Twelve quantum particles joined as a chain of twelve: bounds from springs

Twelve distinguishable particles of mass 1, except that numbers 1 and 12 have mass 10, move in the one-dimensional continuum at zero total momentum. They are bonded along 1–2, 2–3, 3–4, 4–5, 5–6, 6–7, 7–8, 8–9, 9–10, 10–11, 11–12, and H = Σpᵢ²/2mᵢ + Σ_bonds v(r), with ħ = 1. Bound the ground-state energy E for v = ln r and v = r.

Bounds are rounded outwards (lower ones down, upper ones up), and the constants in their formulas in the safe direction. Percentages come from the printed numbers.

If the kinetic energy is at least Σap², with each p conjugate to its bond, then E is at least the sum of the lowest levels e(a) of ap² + v. The naive split divides each particle's 1/2m equally among its bonds. Any springs kr²/2 on the bonds give a split that wastes nothing: if their ground state has ⟨r²⟩ = (1/2)D on a bond, then a = kD²/2 and p = Σₗ⟨rₗ·r⟩pₗ/⟨r²⟩ (optimized Hall–Post). In the tables D, a and e are rounded down in turn, and sums count each bond of a row. For k = 1 the normal modes' z = ω² are 0.0159, 0.114, 0.351, 0.721, 1.20, 1.74, 2.30, 2.84, 3.32, 3.69, 3.92, so Σω = ΣD ≈ 13.24.
bonds | naive a | D | a
1–2, 11–12 | 1/20 + 1/4 = 3/10 | 0.92235 | 0.42536
2–3, 10–11 | 1/4 + 1/4 = 1/2 | 1.25127 | 0.78283
3–4, 9–10 | 1/4 + 1/4 = 1/2 | 1.26749 | 0.80326
4–5, 8–9 | 1/4 + 1/4 = 1/2 | 1.27105 | 0.80778
5–6, 7–8 | 1/4 + 1/4 = 1/2 | 1.27215 | 0.80918
6–7 | 1/4 + 1/4 = 1/2 | 1.27242 | 0.80952

For v = ln r, scaling gives e(a) ≥ −0.529838 + (ln a)/2. The best springs obey k ∝ 1/D, solved by iteration (0.1 s) and rounded.
bond | naive e | e at k = 1 | tuned k | D | a | e
1–2 (×2) | −1.1319 | −0.9573 | 1 | 0.9543 | 0.4553 | −0.9233
2–3 (×2) | −0.8765 | −0.6523 | 0.61 | 1.5691 | 0.7509 | −0.6731
3–4 (×2) | −0.8765 | −0.6394 | 0.57 | 1.6690 | 0.7938 | −0.6453
4–5 (×2) | −0.8765 | −0.6366 | 0.57 | 1.6821 | 0.8063 | −0.6375
5–6 (×2) | −0.8765 | −0.6358 | 0.56 | 1.6977 | 0.8070 | −0.6371
6–7 | −0.8765 | −0.6355 | 0.56 | 1.6991 | 0.8083 | −0.6363
Summing over bonds gives E ≥ −10.1523 (naive), −7.6783 (k = 1) and −7.6689 (tuned k). Parabolas α + 4.39 kr²/2 that touch v lie above it, so envelope theory gives Σα + (1/2)Σω ≤ −11.1480 + 5.2482 × √4.39, and E ≤ −0.1517. A Gaussian with variances sD has ⟨H⟩ ≤ 1.3121/s + 5.5 ln s − 4.7565, so E ≤ −7.1386 at s = 0.239. Write it as exp(−ρ²/4s). Any function of this hyperradius ρ sees at most −0.47713∇² + 11 ln ρ − 17.429 in 11 dimensions, the operator that reproduces those terms, so E ≤ −7.2189. On a tree, a product of two-body ground states has no cross terms, so E ≤ 2 e(11/20) + 9 e(1) ≤ −6.4260, as e(1) ≤ −0.529837.
Thus −7.6689 ≤ E ≤ −7.2189. Relative to ⟨T⟩ = 5.5, the three splits fall short by 53%, 8.4% and 8.2%, and the envelope misses by 128%. Tuning the springs closes 2% of the gap left at k = 1.

For v = r, scaling gives e(a) ≥ 1.01879 a^(1/3). The best springs obey k ∝ 1/√D, solved by iteration (0.1 s) and rounded.
bond | naive e | e at k = 1 | tuned k | D | a | e
1–2 (×2) | 0.682 | 0.76619 | 1 | 0.93502 | 0.43713 | 0.77319
2–3 (×2) | 0.808 | 0.93894 | 0.83 | 1.36243 | 0.77032 | 0.93391
3–4 (×2) | 0.808 | 0.94704 | 0.82 | 1.39741 | 0.80062 | 0.94600
4–5 (×2) | 0.808 | 0.94881 | 0.82 | 1.40357 | 0.80770 | 0.94878
5–6 (×2) | 0.808 | 0.94936 | 0.81 | 1.41251 | 0.80804 | 0.94891
6–7 | 0.808 | 0.94949 | 0.81 | 1.41334 | 0.80899 | 0.94929
Summing over bonds gives E ≥ 8.636 (naive), 10.05017 (k = 1) and 10.05087 (tuned k). Parabolas α + 1.66 kr²/2 that touch v lie above it, so envelope theory gives Σα + (1/2)Σω ≤ 3.914 + 6.080 × √1.66, and E ≤ 11.748. A Gaussian with variances sD has ⟨H⟩ ≤ 1.5198/s + 10.028 √s, so E ≤ 10.105 at s = 0.451. Functions of its hyperradius see at most −0.55266∇² + 3.0930 ρ in 11 dimensions, so E ≤ 10.095. On a tree, a product of two-body ground states has no cross terms, so E ≤ 2 e(11/20) + 9 e(1) ≤ 10.839, as e(1) ≤ 1.0188.
Thus 10.05087 ≤ E ≤ 10.095. Relative to the best upper bound, the three splits fall short by 14%, 0.44% and 0.44%, and the envelope misses by 16%. Tuning the springs closes 2% of the gap left at k = 1.